Building Bazley's bound for ¹Σ⁺, ³Σ⁺ and ³Π in BLiH⁷⁺ (line with spacings R and 2R, R = 0.8 bohr)

Two electrons move in the continuum around fixed nuclei: B, H and Li lie on a line in that order, with spacings R and 2R, where R = 0.8. In atomic units Ĥ = h₁ + h₂ + 1/r₁₂, with h = −∇²/2 − 5/r_B − 1/r_H − 3/r_Li. Energies omit the nuclear repulsion, 5/0.8 + 3/1.6 + 15/2.4 = 14.375. The point group is C∞v, of whose rotations about the z axis only multiples of 45° are used to sort the states. In each of the sectors ¹Σ⁺ (totally symmetric), ³Σ⁺ and ³Π (transforming like x), the levels are E₀ ≤ E₁ ≤ …, with each multiplet counted once. Which configurations carry the lower bound on E₀?

Bounds are rounded outwards (lower ones down, upper ones up). Gaps and percentages come from the printed numbers.

The states of h below −1.87 are counted by the eigenvalues above 1 of its Birman–Schwinger kernel. Expanding that in 1950 Sturmians, with a bound on the rest, shows that eigenvalue number 30 is at most 0.982, so there are only 29: 11×σ + 5×π + 3×δ + φ. Gaussian orbitals |i⟩ approximate those, and 2×π + 5×σ more, marked °, allow for correlation. Bounds on their residuals prove h ≥ Σ eᵢ|i⟩⟨i| − 1.87(1 − P), where P projects on all 38. These are the main ones used below, with their radius about the centre of charge, their mean inverse distance from each kind of centre (which shows where they sit) and their e:

orbital | √⟨r²⟩ | ⟨1/r_B⟩ | ⟨1/r_H⟩ | ⟨1/r_Li⟩ | e
1σ | 0.940 | 4.99 | 1.28 | 0.42 | −15.025
2σ | 1.50 | 0.49 | 0.76 | 2.75 | −7.309
3σ | 0.926 | 1.31 | 1.89 | 0.87 | −6.440
1π | 1.23 | 1.31 | 1.02 | 0.44 | −5.337
4σ | 1.7 | 1.32 | 0.75 | 0.36 | −4.853
2π | 1.6 | 0.61 | 0.71 | 0.76 | −3.792
5σ | 1.4 | 0.86 | 0.94 | 1.00 | −3.729
6σ | 2.0 | 0.61 | 0.75 | 0.55 | −3.358
3π | 2.2 | 0.63 | 0.65 | 0.50 | −2.869
4π | 2.2 | 0.61 | 0.55 | 0.53 | −2.780
8σ | 2.9 | 0.64 | 0.46 | 0.28 | −2.561
5π | 3.0 | 0.41 | 0.44 | 0.44 | −2.205
7π° | 1.5 | 2.38 | 1.01 | 0.42 | −1.119
13σ° | 1.8 | 2.10 | 1.26 | 0.77 | −0.796
16σ° | 1.4 | 4.11 | 1.24 | 0.70 | 0.264

Without repulsion a configuration has its bare energy, the sum of its e. A state with an electron outside P is only known to lie above −15.025 − 1.87 = −16.895, a ceiling on every bound from these orbitals. Bazley's projection restores part of the repulsion: by Cauchy–Schwarz, 1/r₁₂ is at least the operator that is (Q r₁₂ Q)⁻¹ on a set Q of configurations and 0 elsewhere, so that replacement lowers every level. A bound is set either by an eigenvalue of the matrix inside Q or by something left outside. Q starts from the lowest configuration. Each later step adds the lowest one outside if that holds the bound down, and otherwise the one that gains most at that step. The first few give a certificate: with their bare energies D on a diagonal and a rounded matrix M ≥ Q r₁₂ Q, completing squares in D + M⁻¹ − x leaves as many negative ones as there are eigenvalues below x. That is done with the exact M⁻¹ and shown rounded, without terms under 0.0005, and rounding M and x can leave it a little below the table's row for the same configurations. The conclusions use each table's last row, and not these short certificates.

¹Σ⁺ has 16·17/2 (σ⊗σ) + 7·8/2 (π⊗π) + 3·4/2 (δ⊗δ) + 1·2/2 (φ⊗φ) = 171 configurations. From above, 128 correlated Gaussians give −27.0719, which leaves 2.9781 to recover from bare (1σ)².

added to Q | its bare energy | bound set by | E₀ ≥ | recovered
(1σ)² | −15.025 − 15.025 = −30.050 | Q's matrix | −27.769 | 76.6%
1σ 4σ | −15.025 − 4.853 = −19.878 | Q's matrix | −27.723 | 78.1%
1σ 16σ° | −15.025 + 0.264 = −14.761 | Q's matrix | −27.693 | 79.1%
1σ 3σ | −15.025 − 6.440 = −21.465 | Q's matrix | −27.663 | 80.2%
1σ 5σ | −15.025 − 3.729 = −18.754 | Q's matrix | −27.638 | 81.0%
1σ 13σ° | −15.025 − 0.796 = −15.821 | Q's matrix | −27.618 | 81.7%
1σ 8σ | −15.025 − 2.561 = −17.586 | Q's matrix | −27.591 | 82.6%
all 171 |  | Q's matrix | −27.369 | 90.0%

For the first three, with x = −27.697:

rows of M | rows of M⁻¹, to four decimals | diagonal of D + M⁻¹ − x
0.439  −0.103  −0.075 | 2.3623  0.2302  0.1782 | 0.0093
−0.103  1.099  −0.054 | 0.2302  0.9346  0.0637 | 8.7536
−0.075  −0.054  1.064 | 0.1782  0.0637  0.9556 | 13.8916

The quadratic form is about 13.892(v₃ + 0.013v₁ + 0.005v₂)² + 8.753(v₂ + 0.026v₁)² + 0.0011v₁². Outside Q nothing is below 1σ 2σ at −22.334, so E₀ ≥ −27.697, against the table's −27.693.

³Σ⁺ has 16·15/2 (σ⊗σ) + 7·6/2 (π⊗π) + 3·2/2 (δ⊗δ) = 144 configurations. From above, 256 correlated Gaussians give −21.8574, which leaves 0.4766 to recover from bare 1σ 2σ.

added to Q | its bare energy | bound set by | E₀ ≥ | recovered
1σ 2σ | −15.025 − 7.309 = −22.334 | Q's matrix | −21.894 | 92.3%
1σ 3σ | −15.025 − 6.440 = −21.465 | Q's matrix | −21.886 | 94.0%
2σ 3σ | −7.309 − 6.440 = −13.749 | Q's matrix | −21.885 | 94.2%
1σ 6σ | −15.025 − 3.358 = −18.383 | Q's matrix | −21.883 | 94.6%
1σ 5σ | −15.025 − 3.729 = −18.754 | Q's matrix | −21.882 | 94.8%
2σ 4σ | −7.309 − 4.853 = −12.162 | Q's matrix | −21.882 | 94.8%
1σ 13σ° | −15.025 − 0.796 = −15.821 | Q's matrix | −21.881 | 95.0%
all 144 |  | Q's matrix | −21.877 | 95.9%

For the first three, with x = −21.885:

rows of M | rows of M⁻¹, to four decimals | diagonal of D + M⁻¹ − x
2.273  −0.387  −0.120 | 0.4678  0.1547  0.0284 | 0.0188
−0.387  1.165  0.028 | 0.1547  0.9099  −0.0038 | 1.3299
−0.120  0.028  1.825 | 0.0284  −0.0038  0.5499 | 8.6859

The quadratic form is about 8.686(v₃ + 0.003v₁)² + 1.330(v₂ + 0.116v₁)² + 0.0007v₁². Outside Q nothing is below 1σ 4σ at −19.878, so E₀ ≥ −21.885.

³Π has 16·7 (σ⊗π) + 7·3 (π⊗δ) + 3·1 (δ⊗φ) = 136 configurations. From above, 256 correlated Gaussians give −19.2482, which leaves 1.1138 to recover from bare 1σ 1π.

added to Q | its bare energy | bound set by | E₀ ≥ | recovered
1σ 1π | −15.025 − 5.337 = −20.362 | Q's matrix | −19.388 | 87.4%
1σ 4π | −15.025 − 2.780 = −17.805 | Q's matrix | −19.372 | 88.9%
1σ 7π° | −15.025 − 1.119 = −16.144 | Q's matrix | −19.354 | 90.5%
1σ 2π | −15.025 − 3.792 = −18.817 | Q's matrix | −19.336 | 92.1%
1σ 5π | −15.025 − 2.205 = −17.230 | Q's matrix | −19.329 | 92.7%
1π 4σ | −5.337 − 4.853 = −10.190 | Q's matrix | −19.323 | 93.3%
1σ 3π | −15.025 − 2.869 = −17.894 | Q's matrix | −19.319 | 93.6%
all 136 |  | Q's matrix | −19.281 | 97.1%

For the first three, with x = −19.355:

rows of M | rows of M⁻¹, to four decimals | diagonal of D + M⁻¹ − x
1.027  −0.218  −0.119 | 1.0224  0.1333  0.1763 | 0.0154
−0.218  2.247  −0.434 | 0.1333  0.5023  0.2297 | 2.0523
−0.119  −0.434  1.018 | 0.1763  0.2297  1.1009 | 4.3119

The quadratic form is about 4.312(v₃ + 0.041v₁ + 0.053v₂)² + 2.040(v₂ + 0.061v₁)² + 0.0007v₁². Outside Q nothing is below 1σ 2π at −18.817, so E₀ ≥ −19.355, against the table's −19.354.

Taking out of the full Q every configuration with an orbital of one symmetry lowers the bounds by:

orbitals | ¹Σ⁺ | ³Σ⁺ | ³Π
σ | 2.681 (to bare (1σ)²) | 0.457 (to bare 1σ 2σ) | 1.081 (to bare 1σ 1π)
π | 0.060 | 0.001 | 1.081 (to bare 1σ 1π)
δ | under 0.001 | under 0.001 | 0.004
φ | under 0.001 | unused | under 0.001

The full bounds took 35 s. In the vector that attains each (uncertified), the slack comes from the projected repulsion and from replacing h by e. Those two parts reach from the unrounded bound up to that vector's own true energy, and so need not add up to the gap to the Gaussians' upper bound. That gap is also given relative to the ionization energy (the ion's ground energy, from a separate trial function, less this level's upper bound: −15.016 + 27.071 = 12.055 for ¹Σ⁺, −15.016 + 21.857 = 6.841 for ³Σ⁺, −15.016 + 19.248 = 4.232 for ³Π).

sector | leading weights | true − projected repulsion | ⟨h₁ + h₂⟩ − bare | gap
¹Σ⁺ | (1σ)² 0.993, 1σ 4σ 0.0018, 1σ 3σ 0.0018 | 2.8883 − 2.6003 = 0.2880 | 0.0310 | 0.2971 (2.5%)
³Σ⁺ | 1σ 2σ 0.986, 1σ 3σ 0.013 | 0.4448 − 0.4444 = 0.0004 | 0.0196 | 0.0196 (0.29%)
³Π | 1σ 1π 0.968, 1σ 2π 0.020, 1σ 4π 0.0061 | 1.0335 − 1.0130 = 0.0205 | 0.0228 | 0.0328 (0.78%)